Temple's bound with a proved gap for an 11-site piece of the square lattice in the Hubbard model

The sites, with one orbital each, lie on a square grid:

 1   2
 3   4   5
     6   7   8   9
        10
        11

The 12 nearest-neighbour bonds are 1–2, 3–4–5, 6–7–8–9, 10–11, 1–3, 2–4, 4–6, 5–7 and 7–10. The Hamiltonian is H = −Σ tᵢⱼhᵢⱼ + U Σ nᵢ↑nᵢ↓, where hᵢⱼ = Σσ (c†ᵢσ cⱼσ + h.c.) hops along a bond. The hopping tᵢⱼ is 0.3 on the diagonals 1–4, 2–3, 2–5, 3–6, 4–7, 5–6, 5–8, 6–10 and 8–10, and 1 on the other bonds, with U = 2.

With four electrons and total spin 1, this finite lattice model has 1,485 multiplets, with energies E₀ ≤ E₁ ≤ …. We bound E₀ from both sides, using only products of the Hamiltonian with vectors.

Bounds are rounded outwards: lower ones (including Temple's ρ) down, and upper ones (the mean energies) up. Differences and percentages come from the printed numbers.

Temple's inequality says that a state with mean energy m and variance σ² gives E₀ ≥ m − σ²/(ρ − m), provided that m < ρ ≤ E₁. It follows from ⟨(H − E₀)(H − ρ)⟩ ≥ 0. A Ritz value for E₁ is an upper bound, so it can't serve as ρ. But the repulsion is positive, so no level Eⱼ falls as U grows, and at U = 0 all are known. The one-electron levels are −3.1366, −2.0225, −0.8962, −0.8220, 0, 0.2317, 0.5711, 1.0662, 1.2250, 1.7528 and 2.0305. Listing their occupations from the lowest up, the free triplets begin:

level | occupations | energy
E₀ | 211 | −9.1919
E₁ | 2101 | −9.1177
E₂ | 21001 | −8.2957
E₃ | 121 | −8.0778
E₄ | 210001 | −8.0640
E₅ | 1201 | −8.0036

The free E₁ gives ρ = −9.118, but at U = 2 the best trial state has m = −8.781703, which is above it. So start from E₂ ≥ −8.296 and raise U in steps, with the start and the steps planned from the numerical low spectrum up to the final U. Eⱼ ≥ x means that at most j levels lie below x, so finding i of them in a window under x leaves at most j − i below the window, there and at all larger U. Residuals verify each value to 10⁻⁴ (<0.01 s in all, without the planning).

U | known | eigenvalues found below that | conclusion
2 | E₂ ≥ −8.296 | −8.6349 | E₁ ≥ −8.635

So ρ = −8.635 is valid at U = 2. The trial states are Lanczos vectors grown from the free ground triplet, which has Σ⟨nᵢ↑nᵢ↓⟩ = 0.0112 + 2×0.0182 + 0.0698 + 2×0.0221 + 0.0601 + 2×0.0171 + 2×0.0014 = 0.2587, and so m ≈ −9.1919 + 2×0.2587. The tridiagonal matrix begins with −8.67, −0.53, −2.54, −3.00, −2.32 on its diagonal and 0.88, 2.22, 2.74, 2.59 beside it. Lehmann's bound is Temple's for the vector of the same Krylov space that makes it highest. Widths are shares of the 0.107 that m gains in all.

Lanczos steps | m ≥ E₀ | σ² | ρ − m | Temple | width | Lehmann | width
0 | −8.6746 | 0.767 | 0.0396 | −28.1 | 18155% | −28.1 | 18155%
1 | −8.767 | 0.0551 | 0.132 | −9.19 | 395% | −9.16 | 367%
2 | −8.7774 | 0.01294 | 0.1424 | −8.869 | 86% | −8.850 | 68%
3 | −8.780 | 0.00436 | 0.145 | −8.811 | 29% | −8.802 | 21%
4 | −8.7812 | 0.00139 | 0.1462 | −8.7908 | 9.0% | −8.7877 | 6.1%
6 | −8.7816 | 0.000314 | 0.1466 | −8.7838 | 2.1% | −8.7828 | 1.1%
8 | −8.781698 | 0.000026 | 0.146698 | −8.78188 | 0.17% | −8.78182 | 0.11%
10 | −8.781703 | 0.0000017 | 0.146703 | −8.781715 | 0.011% | −8.781712 | 0.0084%

Taking E₀ ≈ −8.781703, after two steps the upper bound is off by 0.0043 and Temple's by 0.087. The inequality allows the admixed states to sit at ρ, 0.147 above E₀, while their typical excitation energy σ²/(m − E₀) is 0.01294/0.0043 ≈ 3.0. Temple's last bound is −8.781715, and Lehmann's best gives −8.781712 ≤ E₀ ≤ −8.781703. This triplet is nondegenerate, with the next at least 0.146703 higher.